Raising a lower bound a few operators at a time: 4 electrons in 4 orbitals of ScO(OH)₂⁻ with its Sc–O5 bond stretched to 4.35 Å

ScO(OH)₂⁻, trigonal planar at the metal, with its Sc–O5 bond stretched from 1.91 to 4.35 Å. Bond lengths in Å: Sc–O2 1.65. We keep 4 electrons in 4 localized RHF/def2-SVP orbitals, and freeze the other 44. Filled in the mean field: 1 = π(Sc–O2), 2 = π′(Sc–O2). Empty: 3 = π*(Sc–O2), 4 = d(Sc).

Let a_p and b_p remove an up and a down electron from orbital p, and E_pq = a_p†a_q + b_p†b_q. Then H = Σ h_pq E_pq + ½ Σ (pq|rs) (E_pq E_rs − δ_qr E_ps) is defined by these rounded integrals, with h_pq = h_qp and (pq|rs) = (qp|rs) = (rs|pq). Any others are set to zero. That can drop small repulsion integrals. With that and the rounding, this H is only a model of the active space. Energies are in millihartree.
h11 = −2030, h22 = −2012, h33 = −1048, h44 = −896, h12 = −1, h13 = 15, h14 = −269, h23 = 324, h24 = 15, h34 = −9
(11|11) = 638, (11|22) = 572, (11|33) = 373, (11|44) = 367, (22|22) = 621, (22|33) = 392, (22|44) = 355, (33|33) = 528, (33|44) = 482, (44|44) = 511
(12|12) = 29, (13|13) = 7, (14|14) = 61, (23|23) = 83, (24|24) = 6, (34|34) = 16
(11|13) = −6, (11|14) = 104, (11|23) = −107, (11|24) = −5, (22|13) = −5, (22|14) = 86, (22|23) = −119, (22|24) = −6, (33|13) = 2, (33|14) = −27, (33|23) = 39, (33|24) = 2, (44|13) = 2, (44|14) = −38, (44|23) = 40, (44|24) = 2
(12|13) = −9, (12|24) = 7, (12|34) = −8, (13|14) = −3, (13|23) = 4, (13|24) = −6, (13|34) = −2, (14|23) = −59, (14|24) = −3, (23|24) = 4, (24|34) = 3

E₀ is the lowest energy of this finite-basis H for 4 electrons with total spin 0. ⟨H⟩ is linear in the moments γ_pq = ⟨E_pq⟩ and Γ(pq|rs) = ⟨E_pq E_rs⟩ − δ_qr γ_ps, the spin-free one- and two-electron reduced density matrices (RDMs). As H is real, we can take the state to be real, with γ_pq = γ_qp and Γ(pq|rs) = Γ(rs|pq) = Γ(qp|sr). Minimizing ⟨H⟩ over all values of the moments that meet a chosen set of necessary conditions is a semidefinite program, and gives a lower bound (the variational 2-RDM method, or bootstrap).

Our operators are the excitations E_pq, the triplet excitations M_pq = √6 b_p†a_q, the singlet pairs S_pq = b_q a_p + b_p a_q, the triplet pairs T_pq = √6 a_q a_p, the hole pairs S† and T†, and c_p = √2 a_p and c†. The square roots only clear fractions. Averaging a state over all directions of its spin leaves γ and Γ unchanged, so we always do so, for trial states too. Then γ and Γ determine the averages of our operators' products. Normal ordering gives
⟨E_pq†E_rs⟩ = δ_pr γ_qs + Γ(qp|rs)
⟨M_pq†M_rs⟩ = 3δ_pr γ_qs − Γ(qp|rs) − 2Γ(qs|rp)
⟨S_pq†S_rs⟩ = Γ(pr|qs) + Γ(ps|qr)
For holes, add 2δ_pq w_rs + 2δ_rs w_pq − δ_ps w_rq − δ_rq w_ps to each Γ(pq|rs), where w = δ − γ.

The N-representability conditions that we impose are:
- Sum rules, two for the number of electrons and one for the total spin: Σ γ_pp = 4, Σ_r Γ(pq|rr) = 3γ_pq and Σ_r Γ(pr|rq) = 0.
- Box bounds: 0 ≤ γ_pp ≤ 2, 0 ≤ Γ(pp|qq) ≤ 4, and any other γ is within ±1 and Γ within ±2.
- ⟨A†A⟩ ≥ 0 for each single operator A above.
- The square O†O has ⟨O†O⟩ ≥ 0 for every real combination O of the operators in a chosen basis, so that their moment matrix ⟨A†B⟩ is positive semidefinite. It has a block for each type of operator, and the constant 1 counts as type E. Complete blocks give the P (S, T), Q (S†, T†) and G (E, M) conditions.

This H is small enough to diagonalize, so we do that first. To make a trial state, we take the main kets of the exact lowest state, and optimize and round their amplitudes. This trial state, which we don't normalize, gives an upper bound. In its kets, pq creates the singlet pair a_p†b_q† + a_q†b_p†, and pp creates a_p†b_p†.
ψ = 200|11 22⟩ − 17|11 33⟩ + 10|14 23⟩ − 10|22 44⟩ + 8|11 23⟩ − 5|14 22⟩ − 4|14 33⟩ + 3|23 44⟩
Its energy is U ≈ −4616.239, and its correlation energy, counted from its first ket, is 21. The orbitals hold 1.98, 1.97, 0.03 and 0.02 electrons. By the gap we mean U minus the lower bound, and by a gain or loss a rise or fall of the lower bound. We also solve with complete blocks beforehand, and use that bound and E₀ to judge our progress and decide when to stop.

We start with an empty basis. The bound is then −8271.

At each step we look for single operators or small groups that would rule out the current minimizer, and shortlist them, mainly by cheap estimates that use ψ. We try each candidate by solving again, and keep the one that raises the bound most per operator. Those that we show or work through are picked afterwards: the winner, and a sample that favours large gains and violations. Choices are made before rounding, and ties or very near ties are broken arbitrarily. Gains, losses and computed bounds follow from the rounded gaps, so a very small gain or loss shows as zero. Moments, matrix entries, weights and other diagnostics are each rounded from unrounded values, so they can disagree in the last digits, or show as zero when small. Numbers are computed in floating point unless they are called proved. Proved bounds are rounded outwards, and the windows between them come from the printed numbers, as do percentages. By the minimizer we mean the optimal moments, taken near their analytic centre if they aren't unique.

In tables, O combines the new operators, and perhaps some already in the basis, so that its square has a negative average at the minimizer.

Steps 1 to 6, showing only what we keep:
step | gap | add | O | ⟨O†O⟩ | in ψ | gain
1 | 3655 | E23, E41, E44 | E44 + 0.9 E23 − 0.8 E41 | −10 | 1.1 | 1187
2 | 2468 | E33 | E23 + E33 | −4.0 | 0.07 | 938
3 | 1530 | E14 | E14 − 0.7 E44 + 0.6 E41 | −3.9 | 0.66 | 555
4 | 975 | E32 | E32 + E33 + 0.9 E23 | −4.3 | 1.9 | 183
5 | 792 | E13 | E13 − E14 | −5.8 | 0.04 | 118
6 | 674 | E24 | E13 − E24 | −4.0 | 0.01 | 127

The dual solution is a certificate: it writes ⟨H⟩ as the bound plus nonnegative terms, such as weighted squares. A term's slack is its value in ψ, so the slacks add up to the gap and show where the bound, or ψ, falls short. In a tight certificate, an operator's square can therefore have a large weight only if the operator nearly annihilates ψ. A certificate's split into squares isn't unique, so squares that we quote in different places can come from different splits.

Step 7. The gap is 547. We try 22 candidates, and show 11.
(a) The minimizer has Γ(13|34) = 2 (−0.01 in ψ; coefficient −4 in ⟨H⟩, counting every term with this moment), Γ(24|34) = −2 (0.00 in ψ; coefficient 6 in ⟨H⟩), γ33 = 0.31, γ44 = 0.10, Γ(13|31) = −0.30, Γ(13|42) = 0.01, Γ(24|42) = −0.09 and Γ(34|43) = 0.00. For O = E43 − 0.7 E13 + 0.7 E24,
⟨O†O⟩ = [γ33 + Γ(34|43)] + 0.49[γ33 + Γ(13|31)] + 0.49[γ44 + Γ(24|42)] − 1.4Γ(13|34) + 1.4Γ(24|34) − 0.98Γ(13|42) = 0.31 + 0.00 + 0.00 − 2.80 − 2.80 − 0.01 = −5.30, against 0.04 in ψ.
Adding E43 would constrain Γ(13|34), γ34 and Γ(24|34), whose box-bound terms have slack 36 + 20 + 12 = 68. It gains 65.
(b) The minimizer has Γ(11|13) = 2 (0.00 in ψ; coefficient −12 in ⟨H⟩) and Γ(11|14) = −2 (−0.04 in ψ; coefficient 208 in ⟨H⟩). For A = E13, B = E14 and C = E11,
⟨A†A⟩ = γ33 + Γ(13|31) = 0.01
⟨A†B⟩ = γ34 + Γ(13|41) = −0.03, ⟨B†B⟩ = γ44 + Γ(14|41) = 0.19
⟨A†C⟩ = γ13 + Γ(11|13) = 2.44, ⟨B†C⟩ = γ14 + Γ(11|14) = −2.42, ⟨C†C⟩ = γ11 + Γ(11|11) = 3.71
So O = A − 0.9B − 0.8C has ⟨O†O⟩ = −4.8, against 2.5 in ψ.
Adding E11 would constrain Γ(11|14) and Γ(11|13), whose box-bound terms have slack 43 + 4 = 47. It gains 81.
(c) The minimizer has γ23 = 1 (0.06 in ψ; coefficient 648 in ⟨H⟩) and Γ(23|32) = 0.30. For O = E23 − 0.8,
⟨O†O⟩ = [γ33 + Γ(23|32)] + 0.64 − 1.6γ23 = 0.61 + 0.64 − 1.60 = −0.35, against 0.58 in ψ.
Adding the constant would constrain γ23, whose box-bound term has slack 45. It gains 71.
Gains from other candidates: E12 → 62; E34 → 74; E34, E42 and E43 → 209; M12, M21 and M24 → 87; M13, M21 and M34 → 54; S11†, S14† and S22† → 117; S11†, S22† and S23† → 109; S24† and S34† → 56.
We keep E11, which counts the electrons in π(Sc–O2).

Step 8. The gap is 466. We try 22 candidates, and show 12.
Terms with most slack, taking at most one from each block: 29(2 + Γ(12|12)) has 58; 24(2 + Γ(24|43)) has 48.
(a) The minimizer has Γ(12|12) = −2 (0.00 in ψ; coefficient 29 in ⟨H⟩), γ11 = 1.96, γ22 = 1.87, Γ(11|22) = 3.67 and Γ(12|21) = −1.84. For O = M12 − M21,
⟨O†O⟩ = [3γ22 − 2Γ(11|22) − Γ(12|21)] + [3γ11 − 2Γ(11|22) − Γ(12|21)] + 6Γ(12|12) = 0.11 + 0.38 − 12.00 = −11.51, against 0.1 in ψ.
Adding M12 and M21 would constrain Γ(12|12), whose box-bound term has slack 58. They gain 56.
(b) The minimizer has Γ(13|34) = 2 (−0.01 in ψ; coefficient −4 in ⟨H⟩), Γ(13|43) = 2 (0.00 in ψ; coefficient −4 in ⟨H⟩), Γ(34|34) = −2 (0.00 in ψ; coefficient 16 in ⟨H⟩), γ33 = 0.13, γ44 = 0.04, Γ(13|31) = −0.11 and Γ(34|43) = −0.02. For O = E13 − E34 − E43,
⟨O†O⟩ = [γ33 + Γ(13|31)] + [γ44 + Γ(34|43)] + [γ33 + Γ(34|43)] − 2Γ(13|43) − 2Γ(13|34) + 2Γ(34|34) = 0.02 + 0.02 + 0.11 − 4.00 − 4.00 − 4.00 = −11.85, against 0.1 in ψ.
Adding E34 and E43 would constrain Γ(24|43), Γ(34|34), γ34, Γ(13|34) and 2 more, whose box-bound terms have slack 48 + 32 + 20 + 16 + 20 = 136. They gain 155, and separately they gain 75 and 65.
(c) The minimizer has Γ(12|24) = −2 (0.04 in ψ; coefficient 14 in ⟨H⟩), γ14 = −0.12 and Γ(24|42) = −0.03. For O = E21 + E24,
⟨O†O⟩ = [γ11 + Γ(12|21)] + [γ44 + Γ(24|42)] + 2[γ14 + Γ(12|24)] = 0.12 + 0.01 − 4.24 = −4.11, against 0.05 in ψ.
Adding E21 would constrain Γ(12|13) and Γ(12|24), whose box-bound terms have slack 36 + 20 = 56. It gains 68.
Gains from other candidates: E22 → 53; E31 → 39; E31, E34 and E43 → 195; E34 → 75; E34, E42 and E43 → 195; E43 → 65; M12, M13 and M21 → 113; S11† and S22† → 58; S11†, S22† and S23† → 143.
We keep E34 and E43. Since E43 takes an electron from the nearly empty π*(Sc–O2), it nearly annihilates ψ, and its square averages to only 0.023 there. The new certificate has E43 in the square of E13 − 0.89 E34 + 0.77 E33 − 0.71 E43 + …, with weight 13, and its cross terms with E43 supply all of the coefficient 16 of Γ(34|34) in ⟨H⟩.

Step 9. The gap is 311. We try 22 candidates, and show 11.
Terms with most slack: 29(2 + Γ(12|12)) has 58; 23(2 − Γ(22|23)) has 43; 18(2 − Γ(12|13)) has 36.
(a) The minimizer has Γ(12|42) = −2 (0.00 in ψ; coefficient 14 in ⟨H⟩), γ22 = 1.85, γ44 = 0.07, Γ(12|21) = −1.79 and Γ(24|42) = −0.06. For O = E12 + E24,
⟨O†O⟩ = [γ22 + Γ(12|21)] + [γ44 + Γ(24|42)] + 2Γ(12|42) = 0.06 + 0.01 − 4.00 = −3.93, against 0.02 in ψ.
Adding E12 would constrain Γ(12|43), Γ(12|34), Γ(12|42) and γ12, whose box-bound terms have slack 32 + 32 + 28 + 2 = 94. It gains 143.
(b) The minimizer has Γ(12|13) = 2 (0.00 in ψ; coefficient −18 in ⟨H⟩), Γ(12|34) = 2 (0.02 in ψ; coefficient −16 in ⟨H⟩), γ11 = 1.93, γ33 = 0.15, Γ(13|31) = −0.14, Γ(13|43) = −0.02 and Γ(34|43) = −0.01. For O = E21 − 0.7 E13 − 0.7 E34,
⟨O†O⟩ = [γ11 + Γ(12|21)] + 0.49[γ33 + Γ(13|31)] + 0.49[γ44 + Γ(34|43)] − 1.4Γ(12|13) − 1.4Γ(12|34) + 0.98Γ(13|43) = 0.14 + 0.00 + 0.03 − 2.80 − 2.80 − 0.02 = −5.45, against 0.01 in ψ.
Adding E21 would constrain Γ(12|13), Γ(12|43) and Γ(12|34), whose box-bound terms have slack 36 + 32 + 32 = 100. It gains 105.
Gains from other candidates: E12 and E21 → 239; E22 → 53; E31 → 40; M12, M13 and M21 → 140; M12 and M21 → 55; M22 and M23 → 51; S11, S22 and S23 → 88; S11† and S22† → 58; S11†, S22† and S23† → 145.
We keep E12, which moves an electron from π′(Sc–O2) to π(Sc–O2). Since E12 puts an electron into the nearly full π(Sc–O2), it nearly annihilates ψ, and its square averages to only 0.011 there. The new certificate has E12 in the square of E12 + 0.9 E13 − 0.34 E34 − 0.34 E43 + …, with weight 23, and its cross terms with E12 supply all of the coefficient −16 of Γ(12|34) in ⟨H⟩.

Step 10. The gap is 167.6. We try 22 candidates, and show 10.
Terms with most slack: 29(2 + Γ(12|12)) has 58; 18(2 − Γ(12|13)) has 36; 12(2 − Γ(13|24)) has 25.
(a) The minimizer has Γ(12|12) = −2 (0.00 in ψ; coefficient 29 in ⟨H⟩), γ11 = 1.92, γ22 = 1.93, Γ(11|11) = 1.84 and Γ(22|22) = 1.86. For O = S11† + S22†,
⟨O†O⟩ = [4 − 4γ11 + 2Γ(11|11)] + [4 − 4γ22 + 2Γ(22|22)] + 4Γ(12|12) = 0.00 + 0.00 − 8.00 = −8.00, against 0.04 in ψ.
Adding S11† and S22† would constrain Γ(12|12), whose box-bound term has slack 58. They gain 58.0.
(b) The minimizer has Γ(12|13) = 2 (0.00 in ψ; coefficient −18 in ⟨H⟩) and Γ(13|24) = 2 (−0.10 in ψ; coefficient −12 in ⟨H⟩). For A = E13, B = E21, C = E31 and D = E42,
⟨A†A⟩ = γ33 + Γ(13|31) = 0.02
⟨A†B⟩ = Γ(12|13) = 2, ⟨B†B⟩ = γ11 + Γ(12|21) = 0.05
⟨A†C⟩ = Γ(13|13) = −2, ⟨B†C⟩ = Γ(12|31) = −0.11, ⟨C†C⟩ = γ11 + Γ(13|31) = 1.87
⟨A†D⟩ = Γ(13|24) = 2, ⟨B†D⟩ = Γ(12|42) = −0.03, ⟨C†D⟩ = Γ(13|42) = 0.02, ⟨D†D⟩ = γ22 + Γ(24|42) = 1.87
So O = A − 0.7B + 0.4C − 0.4D has ⟨O†O⟩ = −5.3, against 0.76 in ψ.
Adding E21, E31 and E42 would constrain Γ(12|12), Γ(12|13), Γ(13|24), Γ(13|13) and Γ(24|24), whose box-bound terms have slack 58 + 36 + 25 + 14 + 12 = 145. They gain 145.6, and separately they gain 96.0, 69.5 and 36.1.
(c) The minimizer has Γ(12|13) = 2 (0.00 in ψ; coefficient −18 in ⟨H⟩), γ33 = 0.07, Γ(11|22) = 3.72, Γ(11|33) = 0.12, Γ(12|21) = −1.87 and Γ(13|31) = −0.05. For O = M13 + M21,
⟨O†O⟩ = [3γ33 − 2Γ(11|33) − Γ(13|31)] + [3γ11 − 2Γ(11|22) − Γ(12|21)] − 6Γ(12|13) = 0.02 + 0.19 − 12.00 = −11.79, against 0.1 in ψ.
Adding M13 and M21 would constrain Γ(12|13), whose box-bound term has slack 36. They gain 35.6.
Gains from other candidates: E21 → 96.0; E22 → 3.6; E42 → 36.1; M13, M21 and M24 → 38.5; M13, M21 and M31 → 49.0; S11, S22 and S44 → 20.9; S11 and S23 → 29.2.
We keep E21, which moves an electron from π(Sc–O2) to π′(Sc–O2).

Step 11. The gap is 71.6. We try 22 candidates, and show 11.
(a) The minimizer has Γ(13|13) = −2 (0.00 in ψ; coefficient 7 in ⟨H⟩), γ11 = 1.96, γ33 = 0.07 and Γ(13|31) = −0.06. For O = E13 + 0.6 E31,
⟨O†O⟩ = [γ33 + Γ(13|31)] + 0.36[γ11 + Γ(13|31)] + 1.2Γ(13|13) = 0.01 + 0.68 − 2.40 = −1.71, against 0.71 in ψ.
Adding E31 would constrain Γ(13|24) and Γ(13|13), whose box-bound terms have slack 25 + 14 = 39. It gains 37.1.
(b) The minimizer has Γ(13|24) = 2 (−0.10 in ψ; coefficient −12 in ⟨H⟩), γ22 = 1.93, γ44 = 0.04, Γ(11|44) = 0.04, Γ(14|23) = 0.23, Γ(14|41) = 0.04, Γ(22|33) = 0.07 and Γ(23|32) = 0.07. For O = M14 + 0.5 M32,
⟨O†O⟩ = [3γ44 − 2Γ(11|44) − Γ(14|41)] + 0.25[3γ22 − 2Γ(22|33) − Γ(23|32)] − [2Γ(13|24) + Γ(14|23)] = 0.00 + 1.40 − 4.23 = −2.83, against 1.5 in ψ.
Adding M14 and M32 would constrain Γ(13|24), whose box-bound term has slack 25. They gain 24.1.
Gains from other candidates: E31 and E42 → 49.6; E42 → 35.4; M13 and M42 → 23.6; M23 and M41 → 24.1; M24 and M42 → 11.5; S11 and S33 → 13.8; S12 and S34 → 26.0; S12† and S34† → 26.0; T12† and T34† → 14.9.
We keep E31, which moves an electron from π(Sc–O2) to π*(Sc–O2). The new certificate has E31 in the square of E24 − 0.58 E13 − 0.32 E23 − 0.09 E31 + …, with weight 67, and its cross terms with E31 supply all of the coefficient −12 of Γ(13|24) in ⟨H⟩.

Step 12. The gap is 34.5. We try 22 candidates, and show 7.
Terms with most slack: 6.0(2 + Γ(24|24)) has 12; the square of E23 + 0.81 E33 + 0.73 E44 − 0.71 E14 + … with weight 146 has 11.
(a) The minimizer has Γ(24|24) = −2 (0.00 in ψ; coefficient 6 in ⟨H⟩), γ22 = 1.93, γ44 = 0.04, Γ(22|22) = 1.86 and Γ(44|44) = 0. For O = S22† + 0.6 S44†,
⟨O†O⟩ = [4 − 4γ22 + 2Γ(22|22)] + 0.36[4 − 4γ44 + 2Γ(44|44)] + 2.4Γ(24|24) = 0.00 + 1.38 − 4.80 = −3.42, against 1.5 in ψ.
Adding S22† and S44† gains 11.9.
(b) The minimizer has Γ(24|42) = −0.02. For O = E24 + 0.6 E42,
⟨O†O⟩ = [γ44 + Γ(24|42)] + 0.36[γ22 + Γ(24|42)] + 1.2Γ(24|24) = 0.02 + 0.69 − 2.40 = −1.69, against 0.71 in ψ.
Adding E42 gains 12.5.
Gains from other candidates: M22 and M23 → 2.3; M23 and M32 → 6.2; M24 and M42 → 11.4; S22 and S44 → 11.9; S22† and S23† → 2.7.
We keep E42, which moves an electron from π′(Sc–O2) to d(Sc).

If a square averages to −v at the minimizer, forcing it up to zero should raise the bound by about kv²/2, where k is its stiffness. A new operator often gains more than that, since it allows other squares too. One extra solve gives the stiffness of every square: 1/k = gᵀ(∇²Φ)⁻¹g, where g is the gradient of that average with respect to the independent moments, and Φ = −μ Σ log det is the interior-point solver's barrier, summed over the blocks and scalar inequalities, at the central path's point with μ = gap/200. These estimates can be a poor guide, so we leave them out at steps where box bounds account for much of the gap, and out of a step's table, or its set of worked examples, if that has an estimate far above the gap.

Step 13. The gap is 22.04. We try 22 candidates, and show 9.
Terms with most slack: the square of E23 + 0.8 E33 + 0.72 E44 − 0.69 E14 + … with weight 155 has 10.
The off-diagonal moments that lower the minimizer's energy most, relative to ψ, are Γ(23|23) = −0.39 (−0.16 in ψ; coefficient 83 in ⟨H⟩), Γ(22|23) = 0.13 (0.07 in ψ; coefficient −238 in ⟨H⟩), Γ(14|14) = −0.26 (−0.10 in ψ; coefficient 61 in ⟨H⟩) and Γ(14|23) = 0.23 (0.19 in ψ; coefficient −118 in ⟨H⟩).
add | lowest eigenvector of the enlarged matrix | eigenvalue −v | eigenvector's square in ψ | k | kv²/2 | gain
1 | 0.5 E34 + 0.4 E43 + 0.3 E11 − 0.6 + … | −0.043 | 0.015 | 45 | 0.04 | 0.89
E22 | 0.5 E34 − 0.5 E22 + 0.5 E11 + 0.4 E43 + … | −0.13 | 0.022 | 4.8 | 0.04 | 0.89
M13, M14 | 0.7 M14 − 0.7 M13 | −0.14 | 0.018 | 4.4 | 0.04 | 0.04
M23, M32 | M23 − 0.2 M32 | −0.24 | 0.086 | 120 | 3.5 | 6.47
S11, S44 | S44 + 0.1 S11 | −0.069 | 0.030 | 600 | 1.4 | 3.06
S22, S33 | S33 + 0.2 S22 | −0.16 | 0.057 | 260 | 3.3 | 5.97
S22, S33, S44 | 0.9 S33 + 0.4 S44 + 0.2 S22 | −0.19 | 0.061 | 100 | 1.8 | 6.20
S11†, S44† | S11† + 0.1 S44† | −0.069 | 0.030 | 600 | 1.4 | 3.05
S22†, S33† | S22† + 0.2 S33† | −0.16 | 0.057 | 270 | 3.5 | 6.68
We keep S22† and S33†. To see why S22† and S33† go together, note that S22†|11 33⟩ = S33†|11 22⟩. These kets have amplitudes −17 and 200 in ψ, so they cancel in S22† + 0.085 S33†. Its square averages to 0.0039 in ψ, against 0.031 for S22† alone. The new certificate has S33† in the square of S22† + 0.1 S33†, with weight 82, and its cross terms with S33† supply 32 of the coefficient 83 of Γ(23|23) in ⟨H⟩.

Step 14. The gap is 15.36. We try 22 candidates.
Terms with most slack: the square of E14 − 0.91 E23 − 0.88 E33 − 0.86 E44 + … with weight 128 has 7.0.
As a check, we then solve for each operator not yet in block E, with these gains: the constant → 0.61; E22 → 0.61.
And for each not yet in block S†: S11† → 1.12; S12† → 0.04; S13† → 0.01; S14† → 0.06; S23† → 2.32; S24† → 0.13; S34† → 0.05; S44† → 0.14.
The best of these is also the best of our candidates. We keep S23†, which puts a singlet pair into π′(Sc–O2) and π*(Sc–O2).

Step 15. The gap is 13.04. We try 22 candidates, and show 9.
Slack in each block or other part of the certificate, leaving out any that rounds to zero: box bounds 0.2, single operators 2.4, E 10.3, S† 0.1.
add | eigenvector | −v | in ψ | k | kv²/2 | gain
1 | 0.3 E12 − 0.3 E11 + 0.3 E34 + 0.6 + … | −0.036 | 0.014 | 40 | 0.03 | 1.31
E22 | 0.5 E11 − 0.5 E22 − 0.4 E34 − 0.4 E43 + … | −0.10 | 0.022 | 3.7 | 0.02 | 1.31
M11, M14, M41 | 0.9 M14 − 0.3 M11 − 0.1 M41 | −0.12 | 0.027 | 210 | 1.5 | 3.01
M14, M32 | M14 + 0.07 M32 | −0.026 | 0.043 | 1800 | 0.61 | 0.69
M14, M41 | M14 − 0.1 M41 | −0.094 | 0.039 | 300 | 1.3 | 2.53
S11, S44 | S44 + 0.1 S11 | −0.063 | 0.026 | 530 | 1.1 | 0.75
S22, S33 | S33 + 0.09 S22 | −0.031 | 0.0040 | 1100 | 0.53 | 0.44
S11†, S44† | 0.8 S11† + 0.5 S22† + 0.1 S44† + 0.1 S33† + … | −0.13 | 0.040 | 200 | 1.7 | 3.17
S12† | 0.7 S12† + 0.7 S22† + 0.07 S33† − 0.03 S23† | −0.087 | 0.0058 | 5.0 | 0.02 | 0.08
We keep S11† and S44†. Note that S11†|22 44⟩ = S44†|11 22⟩. These kets have amplitudes −10 and 200 in ψ, so they cancel in S11† + 0.05 S44†. Its square averages to 0.0023 in ψ, against 0.012 for S11† alone. The new certificate has S44† in the square of S11† + 0.23 S22† − 0.08 S23† + 0.07 S44† + …, with weight 73, and its cross terms with S44† supply 21 of the coefficient 61 of Γ(14|14) in ⟨H⟩.

Step 16. The gap is 9.87. We try 24 candidates, and show 10.
Terms with most slack: the square of E14 − 0.94 E23 − 0.86 E44 − 0.76 E33 + … with weight 127 has 3.5; the square of S12† with weight 147 has 0.9.
(a) The minimizer has Γ(11|14) = −0.063 (−0.038 in ψ; coefficient 208 in ⟨H⟩), Γ(11|11) = 1.945 (1.971 in ψ), γ11 = 1.968, γ14 = −0.027, γ44 = 0.03, Γ(11|44) = 0.03 and Γ(14|41) = 0.03. For O = S11† + 0.7 S14†,
⟨O†O⟩ = [4 − 4γ11 + 2Γ(11|11)] + 0.49[2 − γ11 − γ44 + Γ(11|44) + Γ(14|41)] + 1.4[2Γ(11|14) − 2γ14] = 0.018 + 0.030 − 0.101 = −0.053, against 0.0080 in ψ.
Adding S14† would give the enlarged matrix the lowest eigenvalue −0.042, whose eigenvector's square has stiffness 470, which suggests a gain of 0.41. It gains 0.58.
(b) The minimizer has Γ(11|12) = 0.14 (0.00 in ψ; coefficient 0 in ⟨H⟩), γ12 = 0.006, γ22 = 1.96 and Γ(12|21) = −1.95. For O = E12 − 0.5 E11 + 0.9,
⟨O†O⟩ = [γ22 + Γ(12|21)] + 0.25[γ11 + Γ(11|11)] + 0.81 − [γ12 + Γ(11|12)] + 1.8γ12 − 0.9γ11 = 0.010 + 0.978 + 0.810 − 0.146 + 0.011 − 1.771 = −0.108, against 0.025 in ψ.
Adding the constant would give eigenvalue −0.10 and stiffness 15, so we expect 0.08. It gains 1.07.
Gains from other candidates: E22 → 1.07; M11, M21 and M22 → 0.07; M14 and M32 → 0.70; M14 and M44 → 0.72; M23 and M32 → 0.99; S23, S24 and S33 → 0.70; S23 and S33 → 0.61; S12† → 0.21.
We keep the constant.

Step 17. The gap is 8.80. We try 22 candidates, and show 9.
Slack by part: single operators 1.8, E 6.6, S† 0.4.
(a) The minimizer has Γ(11|44) = 0.034 (0.012 in ψ), Γ(14|14) = −0.140 (−0.10 in ψ; coefficient 61 in ⟨H⟩), Γ(14|41) = 0.034 (0.012 in ψ; coefficient 61 in ⟨H⟩), γ11 = 1.97 and γ44 = 0.034. For O = M14 − 0.1 M41,
⟨O†O⟩ = [3γ44 − 2Γ(11|44) − Γ(14|41)] + 0.01[3γ11 − 2Γ(11|44) − Γ(14|41)] + 0.6Γ(14|14) = 0.000 + 0.058 − 0.084 = −0.026, against 0.019 in ψ.
Adding M14 and M41 would give eigenvalue −0.030 and stiffness 2100, so we expect 0.95. They gain 1.15.
(b) The minimizer has Γ(14|44) = 0.022 (0.005 in ψ; coefficient −76 in ⟨H⟩) and Γ(44|44) = 0 (0.006 in ψ). For O = S44 − 0.5 S14,
⟨O†O⟩ = 2Γ(44|44) + 0.25[Γ(11|44) + Γ(14|41)] − 2Γ(14|44) = 0.000 + 0.017 − 0.044 = −0.027, against 0.0067 in ψ.
Adding S14 and S44 would give eigenvalue −0.022 and stiffness 1800, so we expect 0.44. They gain 0.42.
(c) The minimizer has Γ(13|24) = 0.07 (−0.10 in ψ; coefficient −12 in ⟨H⟩) and Γ(11|22) = 3.88 (3.92 in ψ). For A = S12† and B = S34†,
⟨A†A⟩ = 2 − γ11 − γ22 + Γ(11|22) + Γ(12|21) = 0
⟨A†B⟩ = Γ(13|24) + Γ(14|23) = 0.33, ⟨B†B⟩ = 2 − γ33 − γ44 + Γ(33|44) + Γ(34|43) = 1.96
So O = A − 0.2B has ⟨O†O⟩ = −0.054, against 0.046 in ψ.
Adding S12† and S34† would give eigenvalue −0.075 and stiffness 280, so we expect 0.79. They gain 4.48, and separately they gain 0.23 and 0.06.
Gains from other candidates: M14, M23 and M41 → 1.43; M14 and M44 → 0.89; M23 and M32 → 0.56; S12† → 0.23; S13† → 0.12; S14† → 0.70.
We keep S12† and S34†. Note that S12†|14 23⟩ = S34†|11 22⟩. These kets have amplitudes 10 and 200 in ψ, so they cancel in S12† − 0.05 S34†. Its square averages to 0.0015 in ψ, against 0.0061 for S12† alone. The new certificate has S34† in the square of S12† − 0.07 S34† − 0.07 S22† + 0.05 S11† + …, with weight 204, and its cross terms with S34† supply −27 of the coefficient −118 of Γ(14|23) in ⟨H⟩.

Step 18. The gap is 4.32. We try 22 candidates.
Terms with most slack: the square of E14 − 0.59 E44 − 0.54 E33 − 0.49 E23 + … with weight 182 has 1.9; the square of S12† + 0.12 S11† − 0.07 S34† − 0.03 S22† + … with weight 199 has 0.45.
As a check, we then solve for each operator not yet in block S†, with these gains: S13† → 0.98; S14† → 1.51; S24† → 2.18.
The best of these is also the best of our candidates. We keep S24†, which puts a singlet pair into π′(Sc–O2) and d(Sc). The new certificate has S24† in the square of S12† + 0.22 S24† − 0.07 S22† − 0.06 S34† + …, with weight 260, and its cross terms with S24† supply 117 of the coefficient 172 of Γ(14|22) in ⟨H⟩.

With 24 operators added, the bound is −4618.374 and the gap is 2.135. We stop here to keep the program small.

Gains from completing one block: E → 0.000; M → 1.725; S → 1.737; S† → 1.440; T → 0.020; T† → 0.020.
Completing every block, which gives all of P, Q and G, would leave a gap of 0.373. Adding the T1 and T2 conditions as well, ⟨O†O + OO†⟩ ≥ 0 for every cubic O, would leave 0.301.

The sum-of-squares certificate for the conditions that we chose, rounded to rational numbers and verified in exact arithmetic, proves E₀ ≥ −4618.374. These are some of its main squares:
weight | operator | slack
263 | S12† + 0.22 S24† − 0.05 S34† + … | 0.14
203 | E14 + 0.38 E11 − 0.27 E23 − 0.67 + … | 0.81
163 | E23 − 0.46 E11 + 0.12 E44 + 0.84 + … | 0.10
161 | S22† − 0.41 S23† + 0.07 S33† + 0.05 S11† + … | 0.05
144 | E24 − 0.26 E21 + 0.05 E12 + 0.05 + … | 0.10
92 | S11† + 0.07 S44† + … | 0.39

With the trial state, we have proved −4618.374 ≤ E₀ ≤ −4616.238, a window of 2.136, or 10% of ψ's correlation energy. Our earlier diagonalization gave E₀ ≈ −4616.535, so the lower bound is off by 1.839 and the upper by 0.297.